Is there a gap in a four-state chain with the moves 11 ↔ 22, 12 ↔ 20, 21 ↔ 30 and 23 ↔ 32?

Each site of an infinite chain has the states |0⟩, |1⟩, |2⟩, |3⟩, and H = Σhᵢ, where hᵢ acts on 2 consecutive sites as 3P₁ + P₂ + P₃ + P₄ + P₅, with orthogonal projectors on
P₁: 2|11⟩ − |22⟩
P₂: |12⟩ + |20⟩
P₃: 2|21⟩ + 3|30⟩
P₄: 3|23⟩ − |32⟩
P₅: the span of |01⟩, |31⟩, |33⟩
Bound Δ, the infimum of the positive spectrum over all finite defects and domain walls between zero-energy states.

All bounds are rounded outwards (lower ones down, upper ones up). The percentage width comes from the printed bounds, as does the percentage after “at least”, which is rounded down.

Up to period 3, the repeating pattern on which no term acts is 0.

Upper bounds. H maps a finite defect in such patterns only to other shapes and positions of it, and any positive level among these is at least Δ. A search of hundreds of defects for low levels gave these examples:
- …000 3 000… and …000 21 000… form a closed class, which stays in place. On it 13H = [[9,6], [6,4]]. Here there is 1 zero mode, and the next level is 1.
- …000 33 000…, …000 321 000… and …000 231 000… form a closed class, which stays in place. On it 130H = [[220,60,0], [60,53,−39], [0,−39,247]]. Here the lowest level is (130 − 9√130)/130 ≤ 0.2107.
- …000 213 000…, …000 303 000…, …000 2121 000…, …000 3021 000…, …000 2201 000… and …000 1101 000… form a closed class, which stays in place. On it 130H = [[130,60,60,0,0,0], [60,180,0,60,0,0], [60,0,145,60,65,0], [0,60,60,130,0,0], [0,0,65,0,273,−156], [0,0,0,0,−156,572]]. Here the lowest level is at most 0.1395.

On 3 sites, h₁+h₂ splits the strings on which it acts into connected classes. Those with the lowest nonzero levels are:
011 022: [[17,−6], [−6,3]]/5, characteristic polynomial 5x² − 20x + 3, eigenvalues (10 − √85)/5, (10 + √85)/5
111 122 202 221 230 312 320: [[624,−156,0,−156,0,0,0], [−156,143,65,0,0,0,0], [0,65,65,0,0,0,0], [−156,0,0,118,60,0,0], [0,0,0,60,207,0,−39], [0,0,0,0,0,195,65], [0,0,0,0,−39,65,78]]/130, eigenvalues 0.0358, 0.286, 0.474, 1.20, …
112 120 200 211 222 301: [[377,65,0,0,−156,0], [65,130,65,0,0,0], [0,65,65,0,0,0], [0,0,0,352,−156,60], [−156,0,0,−156,156,0], [0,0,0,60,0,220]]/130, characteristic polynomial 1300x⁶ − 13000x⁵ + 46487x⁴ − 72008x³ + 45840x² − 7944x + 144, eigenvalues 0.0205, 0.233, 1.24, 1.60, …
113 223 232 311 322: [[24,−12,0,0,0], [−12,15,−3,0,0], [0,−3,10,0,−3], [0,0,0,34,−12], [0,0,−3,−12,7]]/10, characteristic polynomial 2500x⁵ − 22500x⁴ + 67275x³ − 75925x² + 30486x − 2916, eigenvalues 0.137, 0.575, 1.18, 3.24, …
121 130 201: [[21,12,13], [12,18,0], [13,0,39]]/26, characteristic polynomial (x − 1)(26x² − 52x + 9), eigenvalues (26 − √442)/26, 1, (26 + √442)/26

Lower bounds. Let εₘ be the least nonzero level of m consecutive terms with open ends. Terms more than 1 apart commute, so their products are ≥ 0, and ‖h‖ ≤ 3. Squaring the block and adding its translates, as Knabe did, then gives Δ ≥ (mεₘ − 3)/(m − 1), which no length below makes positive. More flexibly, a semidefinite program makes Σᵢⱼhᵢhⱼ/(m − |i − j|) − γΣhᵢ/m + Y⊗1 − 1⊗Y ≥ 0 on the block, where Y acts on the excited states of m − 1 terms, within each class of strings that they connect. Over all translates Y cancels and only distant products are missing, so H² ≥ γH and Δ ≥ γ.
m | largest matrix | εₘ ≥ | in the class of | unknowns in Y | γ | seconds
2 | 7 | 0.0204 | 112 | 7 | fails (≈ −2.0) | 0.03
3 | 25 | 0.0388 | 1100 | 113 | fails (≈ −0.10) | 0.1
4 | 134 | 0.00789 | 01103 | 1434 | 0.105 | 3

What mattered at m = 4. Each version of that inequality is limited by a worst block state (uncertified), whose products at distance 0, 1, … add up to about the best γ, in units of its energy. With Y = 0 it has 52, 27, 16, 5% of its energy on successive terms, whereas Y forces equal shares.
version | % of its energy in the leading parts of h | products by distance | γ
Y = 0 | P₅: 52, P₁: 27, P₂: 16, P₄: 4, the rest: 1 | 1.530, −2.015, 0.013, ≈0 | none
no products beyond distance 1 | P₁: 51, P₅: 20, P₂: 13, P₃: 8, the rest: 8 | 2.011, −2.385 | none
full | P₅: 63, P₁: 23, P₂: 9, P₄: 3, the rest: 2 | 1.463, −1.426, 0.050, 0.018 | 0.105

So 0.105 ≤ Δ ≤ 0.1395, a width of 25% of the upper bound. The level ε₄ ≤ 0.00790, with 49, 21, 22, 8% of its energy on successive terms, lies at least 92% below Δ: the ends put it inside the bulk gap.